From DQG towards DQG+T1+T2, one inequality at a time: doublet BeC⁺, (5e, 8o)

The bond length is set to 1.85 Å. H is the Coulomb Hamiltonian of 5 electrons in the 8 natural orbitals of a ²B₁ CASSCF/cc-pVTZ solution, with 2 inner orbitals (2 a₁) kept full. This finite model is defined by its integrals in double precision, and its lower bounds say nothing about the continuum.

Orbitals (C2v labels; main atomic weights; outer means beyond the valence shells):
1 (a₁): σ; C 2s 71%, Be 2s 15%
2 (a₁): σ; C 2p 48%, Be 2s 26%
3 (b₁): C 2pπ
4 (a₁): σ*; Be 2s 52%, C 2p 37%
5 (b₂): C 2pπ
6 (b₁): Be 2pπ
7 (a₁): Be 2p
8 (b₂): outer C dπ

The determinant Φ with occupations |22100000⟩ and unpaired spins up lies at −51.9764 hartree. E is H's lowest doublet eigenvalue, in millihartree (mEh) from there, and −E will be called the correlation energy. Starting from the DQG lower bound, how much does each short violated inequality of type T1 or T2 buy?

Energy bounds are rounded outwards (lower ones down, upper ones up). The gaps and percentages that follow come from the printed numbers.

⟨H⟩ is linear in the one- and two-electron density matrices (the moments), so its minimum under conditions that every state obeys is a lower bound, here certified in interval arithmetic. The minimizing moments are called the optimum. With annihilators a, occupations n = a†a and their total N, ⟨B†B⟩ ≥ 0 for any linear combination B of monomials aa (D), a†a† (Q) or a†a (G). For aaa (T1) or a†aa (T2), the three-electron terms cancel in ⟨B†B + BB†⟩ ≥ 0. With S_z = S = 1/2, the sum rules are ⟨X(N↑ − 3)⟩ = ⟨X(N↓ − 2)⟩ = ⟨XS₊⟩ = 0 for X = 1 or a†a.

Full CI (252 ²B₁ functions) gives a state Ψ with the leading weights |22100000⟩ 0.880, |20120000⟩ 0.041, |21010100⟩ 0.013, |20102000⟩ 0.010, |21110000⟩ 0.010, |02102000⟩ 0.0075 and occupations 1.948, 1.840, 0.987, 0.122, 0.056, 0.027, 0.012, 0.009. Ψ proves E ≤ −99.855 and is numerically exact, so a lower bound's gap to that is its own slack. DQG gives E ≥ −117.35, a gap of 18% of the correlation energy, and DQG+T1+T2 gives E ≥ −100.520 (0.67%, in 7.4 s). Each step below finds a few monomials that expose a violation in the last optimum, imposes the condition on all their combinations (a small block of its matrix), and minimizes again. Progress is given as a share of the way from DQG to DQG+T1+T2. Moments are uncertified, and those of the DQG optimum include the occupations 1.929, 1.799, 0.947, 0.143, 0.113, 0.035, 0.018, 0.016.

Step 1. The optimum violates T2 on orbitals 2 [σ], 3 [C 2pπ], 4 [σ*], 5 [C 2pπ] and 6 [Be 2pπ]. Take B₁ = a†₅↓a₃↑a₂↑, B₂ = a†₄↓a₆↑a₅↑ and B₃ = a†₂↓a₅↑a₃↑, with {B₁†, B₂} = 0 (braces are anticommutators).
rounded mean of | Ψ | DQG
{B₁†, B₁} = n₂↑n₃↑(1−n₅↓) + (1−n₂↑)(1−n₃↑)n₅↓ = n₅↓ + n₂↑n₃↑ − n₂↑n₅↓ − n₃↑n₅↓ | 0.8935 | 0.8530
{B₂†, B₂} = (1−n₄↓)n₅↑n₆↑ + n₄↓(1−n₅↑)(1−n₆↑) | 0.0485 | 0.0601
{B₃†, B₃} = (1−n₂↓)n₃↑n₅↑ + n₂↓(1−n₃↑)(1−n₅↑) | 0.0232 | 0.0099
{B₁†, B₃} = [n₃↑ + (1−n₃↑)]a†₂↑a†₂↓a₅↓a₅↑ = a†₂↑a†₂↓a₅↓a₅↑ | −0.0979 | −0.0930
{B₂†, B₃} = −[n₅↑ + (1−n₅↑)]a†₂↓a†₆↑a₄↓a₃↑ = −a†₂↓a†₆↑a₄↓a₃↑ | 0.0146 | 0.0158
For B = B₁ − 2B₂ + 7B₃, the last column gives ⟨B†B + BB†⟩ = 0.8530 + 4×0.0601 + 49×0.0099 − 14×0.0930 − 28×0.0158 = −0.1659, against 0.4449 in Ψ. Then E ≥ −117.34, up by 0.01, and 0.1% of the way.

Step 2. The optimum violates T2 on orbitals 1, 2 [σ] and 5 [C 2pπ]. Take B₁ = a†₅↓a₂↓a₁↓ and B₂ = a†₂↑a₅↑a₁↓.
rounded mean of | Ψ | after step 1
{B₁†, B₁} = n₁↓n₂↓(1−n₅↓) + (1−n₁↓)(1−n₂↓)n₅↓ = n₅↓ + n₁↓n₂↓ − n₁↓n₅↓ − n₂↓n₅↓ | 0.8898 | 0.8744
{B₂†, B₂} = n₁↓(1−n₂↑)n₅↑ + (1−n₁↓)n₂↑(1−n₅↑) | 0.0209 | 0.0076
{B₁†, B₂} = [n₁↓ + (1−n₁↓)]a†₂↑a†₂↓a₅↓a₅↑ = a†₂↑a†₂↓a₅↓a₅↑ | −0.0979 | −0.0919
In the last column the cross term's size exceeds the Cauchy–Schwarz limit √(0.8744×0.0076) = 0.0815. For B = B₁ + 8B₂, ⟨B†B + BB†⟩ = 0.8744 + 64×0.0076 − 16×0.0919 = −0.1096, against 0.6610 in Ψ. Then E ≥ −117.33, up by 0.01, and 0.1% of the way.

Step 3. The optimum violates T2 on orbitals 1, 2 [σ], 5 [C 2pπ] and 8 [outer C dπ]. Take B₁ = a†₅↑a₂↓a₁↓, B₂ = a†₂↑a₈↓a₁↓ and B₃ = a†₂↑a₅↓a₁↓.
rounded mean of | Ψ | after step 2
{B₁†, B₁} = n₁↓n₂↓(1−n₅↑) + (1−n₁↓)(1−n₂↓)n₅↑ = n₅↑ + n₁↓n₂↓ − n₁↓n₅↑ − n₂↓n₅↑ | 0.8892 | 0.8468
{B₂†, B₂} = n₁↓(1−n₂↑)n₈↓ + (1−n₁↓)n₂↑(1−n₈↓) | 0.0171 | 0.0131
{B₃†, B₃} = n₁↓(1−n₂↑)n₅↓ + (1−n₁↓)n₂↑(1−n₅↓) | 0.0203 | 0.0097
{B₁†, B₂} = −[n₁↓ + (1−n₁↓)]a†₂↑a†₂↓a₈↓a₅↑ = −a†₂↑a†₂↓a₈↓a₅↑ | −0.0148 | −0.0179
{B₁†, B₃} = −[n₁↓ + (1−n₁↓)]a†₂↑a†₂↓a₅↓a₅↑ = −a†₂↑a†₂↓a₅↓a₅↑ | 0.0979 | 0.0914
{B₂†, B₃} = [n₁↓(1−n₂↑) − (1−n₁↓)n₂↑]a†₈↓a₅↓ = (n₁↓ − n₂↑)a†₈↓a₅↓ | −0.0055 | −0.0091
For B = B₁ − 4B₂ − 8B₃, the last column gives ⟨B†B + BB†⟩ = 0.8468 + 16×0.0131 + 64×0.0097 + 8×0.0179 − 16×0.0914 − 64×0.0091 = −0.2244, against 0.6620 in Ψ. Then E ≥ −117.29, up by 0.04, and 0.4% of the way.

Step 4. The optimum violates T2 on orbitals 1, 2 [σ], 4 [σ*] and 7 [Be 2p]. Take B₁ = a†₁↓a₇↑a₄↑ and B₂ = a†₁↓a₂↑a₁↑.
rounded mean of | Ψ | after step 3
{B₁†, B₁} = (1−n₁↓)n₄↑n₇↑ + n₁↓(1−n₄↑)(1−n₇↑) = n₁↓ − n₁↓n₄↑ − n₁↓n₇↑ + n₄↑n₇↑ | 0.9107 | 0.9062
{B₂†, B₂} = n₁↑(1−n₁↓)n₂↑ + (1−n₁↑)n₁↓(1−n₂↑) | 0.0068 | −0.0002
{B₁†, B₂} = [(1−n₁↓) + n₁↓]a†₄↑a†₇↑a₂↑a₁↑ = a†₄↑a†₇↑a₂↑a₁↑ | −0.0253 | −0.0421
The last column's −0.0002 for B₂ is already impossible, and the cross term makes it worse. For B = B₁ + 13B₂, ⟨B†B + BB†⟩ = 0.9062 − 169×0.0002 − 26×0.0421 = −0.2222, against 1.4021 in Ψ. Then E ≥ −117.28, up by 0.01, and 0.4% of the way.

Step 5. The optimum violates T1 on orbitals 1, 2 [σ], 5 [C 2pπ] and 7 [Be 2p]. Take B₁ = a₇↑a₅↑a₂↑ and B₂ = a₇↑a₅↑a₁↑.
rounded mean of | Ψ | after step 4
{B₁†, B₁} = n₂↑n₅↑n₇↑ + (1−n₂↑)(1−n₅↑)(1−n₇↑) = 1 − n₂↑ − n₅↑ − n₇↑ + n₂↑n₅↑ + n₂↑n₇↑ + n₅↑n₇↑ | 0.0554 | 0.0589
{B₂†, B₂} = n₁↑n₅↑n₇↑ + (1−n₁↑)(1−n₅↑)(1−n₇↑) | 0.0064 | 0.0002
{B₁†, B₂} = [n₅↑n₇↑ − (1−n₅↑)(1−n₇↑)]a†₂↑a₁↑ = −(1 − n₅↑ − n₇↑)a†₂↑a₁↑ | 0.0114 | 0.0122
In the last column the cross term's size exceeds the Cauchy–Schwarz limit √(0.0589×0.0002) = 0.0034. For B = B₁ − 4B₂, ⟨B†B + BB†⟩ = 0.0589 + 16×0.0002 − 8×0.0122 = −0.0355, against 0.0666 in Ψ. Then E ≥ −117.26, up by 0.02, and 0.5% of the way.

Step 6. The optimum violates T2 on orbitals 3, 5 [C 2pπ] and 8 [outer C dπ]. Take B₁ = a†₈↓a₈↑a₃↑ and B₂ = a†₅↓a₅↑a₃↑.
rounded mean of | Ψ | after step 5
{B₁†, B₁} = n₃↑n₈↑(1−n₈↓) + (1−n₃↑)(1−n₈↑)n₈↓ = n₈↓ + n₃↑n₈↑ − n₃↑n₈↓ − n₈↑n₈↓ | 0.0029 | 0.0044
{B₂†, B₂} = n₃↑n₅↑(1−n₅↓) + (1−n₃↑)(1−n₅↑)n₅↓ | 0.0027 | 0.0006
{B₁†, B₂} = [n₃↑ + (1−n₃↑)]a†₅↓a†₈↑a₈↓a₅↑ = a†₅↓a†₈↑a₈↓a₅↑ | −0.0022 | −0.0041
In the last column the cross term's size exceeds the Cauchy–Schwarz limit √(0.0044×0.0006) = 0.0016. For B = B₁ + B₂, ⟨B†B + BB†⟩ = 0.0044 + 0.0006 − 2×0.0041 = −0.0032, against 0.0012 in Ψ. Then E ≥ −117.25, up by 0.01, and 0.6% of the way.

Step 7. The optimum violates T2 on orbitals 2 [σ], 3 [C 2pπ], 4 [σ*] and 6 [Be 2pπ]. Take B₁ = a†₂↑a₆↓a₃↓, B₂ = a†₃↑a₄↓a₃↓ and B₃ = a†₆↑a₃↓a₂↓.
rounded mean of | Ψ | after step 6
{B₁†, B₁} = (1−n₂↑)n₃↓n₆↓ + n₂↑(1−n₃↓)(1−n₆↓) = n₂↑ − n₂↑n₃↓ − n₂↑n₆↓ + n₃↓n₆↓ | 0.9134 | 0.8962
{B₂†, B₂} = (1−n₃↑)n₃↓n₄↓ + n₃↑(1−n₃↓)(1−n₄↓) | 0.9189 | 0.8632
{B₃†, B₃} = n₂↓n₃↓(1−n₆↑) + (1−n₂↓)(1−n₃↓)n₆↑ | 0.0147 | 0.0111
{B₁†, B₂} = −[n₃↓ + (1−n₃↓)]a†₃↑a†₆↓a₄↓a₂↑ = −a†₃↑a†₆↓a₄↓a₂↑ | 0.0043 | 0.0025
{B₁†, B₃} = [n₃↓ + (1−n₃↓)]a†₆↑a†₆↓a₂↓a₂↑ = a†₆↑a†₆↓a₂↓a₂↑ | −0.0427 | −0.0448
{B₂†, B₃} = [n₃↓ + (1−n₃↓)]a†₄↓a†₆↑a₃↑a₂↓ = a†₄↓a†₆↑a₃↑a₂↓ | −0.0907 | −0.1017
For B = B₁ + 2B₂ + 14B₃, the last column gives ⟨B†B + BB†⟩ = 0.8962 + 4×0.8632 + 196×0.0111 + 4×0.0025 − 28×0.0448 − 56×0.1017 = −0.4150, against 1.2126 in Ψ. Then E ≥ −117.20, up by 0.05, and 0.9% of the way.

Step 8. The optimum violates T2 on orbitals 5 [C 2pπ] and 8 [outer C dπ]. Take B₁ = a†₅↑a₈↓a₅↓ and B₂ = a†₈↑a₈↓a₅↓.
rounded mean of | Ψ | after step 7
{B₁†, B₁} = (1−n₅↑)n₅↓n₈↓ + n₅↑(1−n₅↓)(1−n₈↓) = n₅↑ − n₅↑n₅↓ − n₅↑n₈↓ + n₅↓n₈↓ | 0.0006 | 0.0422
{B₂†, B₂} = n₅↓(1−n₈↑)n₈↓ + (1−n₅↓)n₈↑(1−n₈↓) | 0.0006 | −0.0002
{B₁†, B₂} = −[n₅↓n₈↓ − (1−n₅↓)(1−n₈↓)]a†₈↑a₅↑ = (1 − n₅↓ − n₈↓)a†₈↑a₅↑ | 0.0000 | 0.0071
The last column's −0.0002 for B₂ is already impossible, and the cross term makes it worse. For B = B₁ − 4B₂, ⟨B†B + BB†⟩ = 0.0422 − 16×0.0002 − 8×0.0071 = −0.0178, against 0.0102 in Ψ. Then E ≥ −117.11, up by 0.09, and 1.4% of the way.

Some later steps, taken in the same way:
step | type | the block's lowest eigenvalue | E ≥ | of the way | gap over −E
10 | T2 | −0.0043 | −117.03 | 1.9% | 17%
15 | T2 | −0.0025 | −116.90 | 2.7% | 17%
20 | T2 | −0.0020 | −116.68 | 4.0% | 17%
30 | T2 | −0.00077 | −116.54 | 4.8% | 17%
40 | T2 | −0.00028 | −116.48 | 5.2% | 17%

At step 10, withdrawing the block of step 1, 2, 3, 4, 5, 6, 7 or 8 would cost under 0.01, under 0.01, 0.03, 0.02, 0.03, under 0.01, 0.02 or 0.09 mEh. After step 40, the whole matrices still have an eigenvalue of −0.013 in T1 and −0.023 in T2.